Pairing of 6 active electrons in shells of a circular disc: quasi-spin bounds

Above eight frozen levels, the model keeps seven levels at ε = 0, 0.2, 2, 2.4, 2.8, 4.7, 4.8 (in model units), with room for Ω = 1, 2, 2, 2, 2, 2, 2 time-reversed pairs. All 6 electrons are paired (seniority 0). With p_j pairs in level j, and S₊ = Σ S_j₊ creating a pair in any state,
H = 0.4 p₂ + 4 p₃ + 4.8 p₄ + 5.6 p₅ + 9.4 p₆ + 9.6 p₇ − G S₊S₋, G = 0.2.
Bound the lowest energy E in this sector.

Bounds are rounded outwards (lower ones down, upper ones up), and the terms that go into them to the safe side. Gaps come from the printed numbers, unless stated otherwise.

The levels are quasi-spins 1/2, 1, 1, 1, 1, 1, 1, with S_j₊S_j₋ = p_j(Ω_j − p_j + 1). The Fermi sea p = (1, 2, 0, 0, 0, 0, 0) gives E ≤ 0.8 − 0.2·(1·1 + 2·1) = 0.2. The total quasi-spin is ≤ 13/2, so its Casimir gives S₊S₋ ≤ 3·11 = 33 and E ≥ 0.8 − 0.2·33 = −5.8. The state φ that attains 33 fills each level to 3/13, and has energy (3/13)·67.6 − 6.6 ≤ 9.000.

Schur complement. The state φ draws 3 of 13 places without replacement, so its energy variance is (3·10/12)·[502.16/13 − (67.6/13)²] ≤ 28.9693. Orthogonal to φ the quasi-spin is ≤ 11/2, so S₊S₋ ≤ 2·10 and H ≥ 0.8 − 0.2·20 = −3.2. The lower root of (9 − E)(−3.2 − E) = 28.9693 gives E ≥ −5.236.

Barta. No off-diagonal element of H is positive, so E is at least the least local energy Hψ/ψ of any ψ > 0. With the amplitude Π x_j^p_j on each placement of the 3 pairs, Hψ/ψ = Σ 2ε_j p_j − G[3 + (Σ p_j/x_j)(Σ (Ω_j − p_j) x_j)]. For x = 1, 1, 0.187, 0.16, 0.139, 0.0863, 0.0846, the five lowest of the 71 fillings p and the highest are
(0, 0, 2, 1, 0, 0, 0): 12.8 − 0.2·(3 + 16.9452·3.7798) ≥ −0.610
(0, 0, 2, 0, 1, 0, 0): 13.6 − 0.2·(3 + 17.8895·3.8008) ≥ −0.599
(0, 0, 0, 1, 2, 0, 0): 16 − 0.2·(3 + 20.6385·3.8758) ≥ −0.599
(0, 0, 0, 0, 0, 1, 2): 28.6 − 0.2·(3 + 35.2282·4.0583) ≥ −0.594
(0, 0, 0, 0, 0, 2, 1): 28.4 − 0.2·(3 + 34.9954·4.0566) ≥ −0.593
(0, 2, 0, 0, 0, 0, 1): 10.4 − 0.2·(3 + 13.8204·2.2292) ≥ 3.638
So E ≥ −0.610.

Two-level pieces. Write H as a sum of six pieces, each with one step of the spectrum and a share of G, so that E is at least the sum of their minima. With q pairs above level k, a piece is tridiagonal in q, for two quasi-spins that Perron–Frobenius makes maximal.
k | piece | quasi-spins | q | lowest ≥
1 | 0.4 q − 0.0002 S₊S₋ | 1/2, 6 | 2 to 3 | 0.7953
2 | 3.6 q − 0.1816 S₊S₋ | 3/2, 5 | 0 to 3 | −1.1473
3 | 0.8 q − 0.0176 S₊S₋ | 5/2, 4 | 0 to 3 | −0.1910
4 | 0.8 q − 0.0002 S₊S₋ | 7/2, 3 | 0 to 3 | −0.0031
5 | 3.8 q − 0.0002 S₊S₋ | 9/2, 2 | 0 to 3 | −0.0043
6 | 0.2 q − 0.0002 S₊S₋ | 11/2, 1 | 0 to 2 | −0.0055
Piece 1 has diagonal (0.7954, 1.194) and off-diagonal −0.0002·(√30). Shifted by −0.7953, its pivots are 0.000100, 0.39 > 0.
Piece 2 has diagonal (−0.5448, 1.0576, 3.3864, 6.4416) and off-diagonal −0.1816·(√30, √72, √72). Shifted by 1.1473, its pivots are 0.603, 0.563, 0.315, 0.046 > 0.
Piece 6 has diagonal (−0.0054, 0.1956, 0.3974) and off-diagonal −0.0002·(√54, √40). Shifted by 0.0055, its pivots are 0.000100, 0.180, 0.40 > 0.
Summing all six, E ≥ −0.556.

Pair vibrations (RPA). Close the lowest two levels, with three pairs and energy 0.8. Let b = S_j₋/√Ω_j above and S_j₊/√Ω_j below. Then b†b is at most the number of excitations and [b, b†] ≤ 1, so Bogoliubov's sum of squares for true bosons, if stable, still bounds H from below. The modes solve
1/z + 2/(z − 0.4) + 2/(4 − z) + 2/(4.8 − z) + 2/(5.6 − z) + 2/(9.4 − z) + 2/(9.6 − z) = 1/0.2.
At z = 1.4232 the left side is at most 0.70265 + 1.95466 + 0.77616 + 0.59228 + 0.47884 + 0.25073 + 0.24460 < 1/0.2, so this chemical potential is stable, and the roots below that are ≤ 0.1006 and 1.4232. Their shifts from the closed levels give the zero-point energy, so E ≥ 0.8 − (0.1006 − 0) − (1.4232 − 0.4) ≥ −0.324.

The projected BCS state (S₁₊ + 0.9 S₂₊ + 0.085 S₃₊ + 0.069 S₄₊ + 0.059 S₅₊ + 0.034 S₆₊ + 0.033 S₇₊)³|0⟩/3! has a squared norm of about 0.738, the t³ coefficient of (1 + t) (1 + 0.81 t)² (1 + 0.007225 t)² (1 + 0.004761 t)² (1 + 0.003481 t)² (1 + 0.001156 t)² (1 + 0.001089 t)². It has ⟨p⟩ ≈ 0.967, 1.92, 0.0460, 0.0304, 0.0223, 0.00741, 0.00698 and, from unrounded values, Σ 2ε_j⟨p_j⟩ ≤ 1.35919 and ⟨S₊S₋⟩ ≥ 7.54525, so E ≤ 1.35919 − 0.2·7.54525 ≤ −0.1498. Barta's least and greatest local energies Hψ/ψ for a converged ψ > 0 (71 components, 20 ms) give −0.1567 ≤ E ≤ −0.1566, with ⟨p⟩ ≈ 0.966, 1.92, 0.0475, 0.0320, 0.0230, 0.00771, 0.00738. That upper bound is a gain of 0.3566 on the sea, of which this projected state misses 1.9%.

The column G = 0.2 gives the gap from each lower bound above to −0.1566, as a share of that gain. The other two use their own gains, and retuned, unrounded bounds.
method | G = 0.05 | G = 0.2 | G = 0.8 | time
Casimir | 9968% | 1583% | 100% | <1 ms
Schur | 17785% | 1424% | 44% | <1 ms
Barta | 186% | 127% | 4.8% | 70 ms
two-level pieces | 66% | 112% | 11% | 0.3 s
bosons | 2.6% | 47% | 45% | 0.2 s